Casimir inequalities for the spin-1 Heisenberg J₁–J₂ chain

Each site n ∈ ℤ has a spin Sₙ of length 1 (ħ = 1), and

H = Σₙ [Sₙ·Sₙ₊₁ + 2 Sₙ·Sₙ₊₂].

Bound the ground-state energy per site, e, in exact rationals by adding angular momenta.

Bounds and percentage ranges are rounded outwards (lower ends down, upper ends up), but a fraction's decimal after ≈ is rounded to the nearest. The gap and percentages come from the printed bounds.

Averaged over n, let x = ⟨Sₙ·Sₙ₊₁⟩ and y = ⟨Sₙ·Sₙ₊₂⟩, so that e = x + 2y. A block here is two groups of spins, with one coupling inside each and one between them. The pairs in a group of total length A add up to [A(A + 1) − Σs(s + 1)]/2, and groups of lengths A ≥ B have a scalar product in [−B(A + 1), AB]. A block's lowest level is a linear inequality on the means, and a linear program combines these.

Single bonds give x ≥ −2 and y ≥ −2, so e ≥ −2 − 4 = −6.

Blocks of three spins:
- With S₁ + S₃ of length 0, 1 or 2, S₂·(S₁ + S₃) + 2 S₁·S₃ is at least 0 − 4 = −4, −2 − 2 = −4 or −3 + 2 = −1, so x + y ≥ −2 (the last optimum had −4).
- S₃·(S₁ + S₅) ≥ −1×(2 + 1), so y ≥ −3/2 (was −2).
Then e = (x + y) + y ≥ −2 − 3/2 = −7/2 = −3.5. An optimal point is x = −1/2, y = −3/2.

Blocks of four spins:
- With S₂ + S₃ of length 0, 1 or 2, 2 (S₁ + S₄)·(S₂ + S₃) + 3 S₂·S₃ is at least 0 − 6 = −6, −6 − 3 = −9 or −12 + 3 = −9, so 7x + 4y ≥ −9 (was −19/2).
Then e = (1/7)(7x + 4y) + (10/7)y ≥ −9/7 − 15/7 = −24/7 ≈ −3.4286. An optimal point is x = −3/7, y = −3/2. Such blocks of five or six gain nothing in x and y alone.

Bring in the uncoupled p = ⟨Sₙ·Sₙ₊₃⟩ and q = ⟨Sₙ·Sₙ₊₄⟩, which must cancel in the end:
- With S₁ + S₂ + S₄ + S₅ of length 0, 1, 2, 3 or 4, 3 S₃·(S₁ + S₂ + S₄ + S₅) + S₁·S₂ + S₁·S₄ + S₁·S₅ + S₂·S₄ + S₂·S₅ + S₄·S₅ is at least −4, −9, −10, −10 or −9, so 8x + 7y + 2p + q ≥ −10.
- With S₁ + S₂ of length 0, 1 or 2, −2 S₅·(S₁ + S₂) + S₁·S₂ is at least 0 − 2 = −2, −2 − 1 = −3 or −4 + 1 = −3, so x − 2p − 2q ≥ −3.
- With S₁ + S₅ of length 0, 1 or 2, 2 S₃·(S₁ + S₅) + S₁·S₅ is at least 0 − 2 = −2, −4 − 1 = −5 or −6 + 1 = −5, so 4y + q ≥ −5.
Then e = (1/9)(8x + 7y + 2p + q) + (1/9)(x − 2p − 2q) + (7/9)y + (1/9)(4y + q) ≥ −10/9 − 1/3 − 7/6 − 5/9 = −19/6 ≈ −3.1667. An optimal point is x = −1/6, y = −3/2, p = 5/12, q = 1.

All two-group blocks of up to six among seven consecutive spins, with 6 unknowns, stay at −19/6. The uncoupled p and q were picked with hindsight, by trying subsets of the means in this program's certificate.

From above, take products of blocks in which two groups at full length are coupled to their least total spin. The projection theorem gives the moments, and a bond between blocks has their product. Periods of 1, 2, 3, 4 and 6 sites were searched.
- Single spins, repeated every four sites: point S₁, S₄ up and S₂, S₃ down. Then x = (−2×1 + 2×1)/4 = 0 and y = −1, so e ≤ −2.
- Pairs: nothing lower was found.
- Up to four spins: nothing lower was found.

Numerically, weighted clusters of 8 spins certify e ≥ −3.019 (0.7 s), and a matrix-product state of bond dimension 32 certifies e ≤ −2.848 (0.9 s). The gap between the rational bounds −19/6 and −2 is 1.17, about 41% of |e| ≈ 2.848. By the numerical bounds, the rational lower bound's own error is 12 to 28% of that gap.

The matrix-product state has x = −0.110, y = −1.369, p = 0.215 and q = 0.692 (uncertified). Its excess over −19/6, which includes its own error, is the sum of each inequality's slack times its multiplier:

inequality | slack | multiplier | product
8x + 7y + 2p + q ≥ −10 | 0.659 | 1/9 | 0.073
x − 2p − 2q ≥ −3 | 1.076 | 1/9 | 0.120
y ≥ −3/2 | 0.131 | 7/9 | 0.102
4y + q ≥ −5 | 0.216 | 1/9 | 0.024

These products, from the rounded means, add up to 0.319.

With coupling J on the y bonds, e = x + Jy. Keep to coupled pairs. Other blocks then matter too:
- S₂·(S₁ + S₃) ≥ −1×(2 + 1), so x ≥ −3/2.
- With S₁ + S₃ of length 0, 1 or 2, 2 S₂·(S₁ + S₃) + S₁·S₃ is at least 0 − 2 = −2, −4 − 1 = −5 or −6 + 1 = −5, so 4x + y ≥ −5.
- With S₂ + S₃ of length 0, 1 or 2, (S₁ + S₄)·(S₂ + S₃) + 3 S₂·S₃ is at least 0 − 6 = −6, −3 − 3 = −6 or −6 + 3 = −3, so 5x + 2y ≥ −6.

J | optimal x, y | e ≥
0 to 1/4 | −3/2, 1 | −3/2 + J
1/4 to 2/5 | −4/3, 1/3 | −4/3 + (1/3)J
2/5 to 4/7 | −1, −1/2 | −1 − (1/2)J
4/7 to 4 | −3/7, −3/2 | −3/7 − (3/2)J